Bosons with pair hopping on the honeycomb lattice at filling 1

Each site of the infinite honeycomb lattice holds any number of bosons, n = b†b. A site has 3 neighbours.
H = −Σ_⟨ij⟩ K_ij + Σ u_i, with K_ij = b_i†b_j + 0.2b_i†²b_j² + h.c. and u = (3/2)n(n − 1).
Bound e, the lowest energy per site at mean density ⟨n⟩ = 1.

Bounds and percentage ranges are rounded outwards (lower ends down, upper ends up). Gaps and other percentages come from the printed numbers.

Anderson's bound writes H as a sum of overlapping cluster Hamiltonians h, each at least its lowest level. A chemical potential handles the density: replacing u by v = u + 1.3n shifts e by 1.3. Each h conserves N = Σ n, so small N can be diagonalized (levels at or near the minimum are rounded down, to certified floors). For the tail of large N, h is bounded by a sum of one-site floors, since K_ij ≤ κ_i + κ_j with κ = 0.8n + 0.2n².
A bond has h = −K₁₂ + (1/3)(v₁ + v₂). On |1, 1⟩, |2, 0⟩ (symmetrized) it is [13/15, −2; −2, 22/15]. For N = 0…4 the lowest levels are 0, −0.567, −0.8558, −0.843, −0.531. For whole n the floor is 0.3n² − (13/15)n ≥ 0.6n − 26/15 on each end, so h ≥ 0.6N − 52/15, which is at least −0.4667 from N = 5 on. So e ≥ −1.3 + 3/2 × (−0.8558) ≥ −2.584.

For the star of bonds around a site, let h be 0.57u + 0.71n at the centre, plus the mean of 0.43u + 1.03n − 1.5K over its 3 neighbours. For N = 0…8 the lowest levels are 0, −0.359, −0.563, −0.6598, −0.6591, −0.564, −0.375, −0.093, 0.282. For whole n the floor is 0.555n² − 1.345n ≥ 0.3n − 1.09 on the centre and 0.115n² − (163/600)n ≥ 0.3n − 41/60 on each of 3 tips, so h ≥ 0.3N − 3.14, which is at least −0.44 from N = 9 on. The stars add up to H with u replaced by u + 1.74n, so e ≥ −1.74 − 0.6598 ≥ −2.400.

Trial states bound e from above. The best Gutzwiller product of one-site states that was found has probabilities P(0), P(1), … ≈ 0.304, 0.451, 0.195, 0.043, 0.006, 0.001, <0.001, … with |⟨b⟩| = 0.99. From its unrounded amplitudes, on-site energy 1.1105 and hopping −3.3398 give e ≤ −2.229. Products of clusters of 2 sites, holding 1/3 of the bonds, give −2.238. Those of 4 sites, holding 1/2 of the bonds, give −2.244.

In the table, a cluster's bonds first have equal weights within a class, each with its share of its ends. Then each u, n and bond gets its own weight. The chemical potential is optimized for every entry. Sectors up to the listed N are certified one by one, on symmetric states, which hold the lowest level by Perron–Frobenius. A double star is a bond and every bond that touches it. Gaps from the reweighted bounds to −2.244 are relative to T = 3.32, the size of the hopping energy in the cluster product.
clusters | sites | N ≤ | states in the largest sector | e ≥ (equal) | e ≥ (reweighted) | gap | seconds
bonds | 2 | 24 | 13 | −2.584 | −2.584 | 10% | 0.04
stars | 4 | 10 | 67 | −2.402 | −2.400 | 4.7% | 0.09
double stars | 6 | 15 | 2508 | −2.357 | −2.349 | 3.2% | 0.6
hexagons | 6 | 15 | 1353 | −2.361 | −2.361 | 3.5% | 0.2

Once averaged over the lattice's symmetries, a state has the same ⟨n⟩, ⟨u⟩ and ⟨K⟩ throughout each class, and reweighting exploits that. The optimum of the equally weighted double stars has these uncertified averages:
part | averages | its best share of the class's u or K
α: 2 sites of degree 3 | ⟨n⟩ = 1.00, ⟨u⟩ = 0.958 | 0.73
β: 4 sites of degree 1 | ⟨n⟩ = 1.00, ⟨u⟩ = 0.895 | 0.27
1 bond α–α | ⟨K⟩ = 2.16 | 0.36
4 bonds α–β | ⟨K⟩ = 2.20 | 0.64
After reweighting, ⟨u⟩ = 0.950 on sites and ⟨K⟩ = 2.20 on bonds. Leaving the weights of n, of u or of the bonds unoptimized gives −2.349, −2.356 or −2.356. With all weights free, also making equivalent sites agree on every P(n) up to n = 4 adds nothing visible. At the reweighted optimum (−2.349) the 6-site cluster has N = 6, and P(n) ≈ 0.276, 0.486, 0.203, 0.033, 0.002, <0.001, … on a site of degree 3, against 0.298, 0.458, 0.197, 0.041, 0.005, 0.001, <0.001, … in the cluster product. Thus −2.349 ≤ e ≤ −2.244, and the Gutzwiller bound is too high by 0.45% to 3.7% of T.

With the hopping scaled by s, using reweighted double stars:
s | e ≥ | Gutzwiller e ≤ | its largest |⟨b⟩|
1/4 | −0.178 | −0.070 | 0.71
1/2 | −0.781 | −0.657 | 0.93
3/4 | −1.539 | −1.412 | 0.97
5/4 | −3.184 | −3.076 | 0.99
As e is concave in s, the true hopping energy at s = 1 is at least (−3.184 + 2.244)/0.25 = −3.76 and at most (−2.244 + 0.781)/0.5 = −2.926.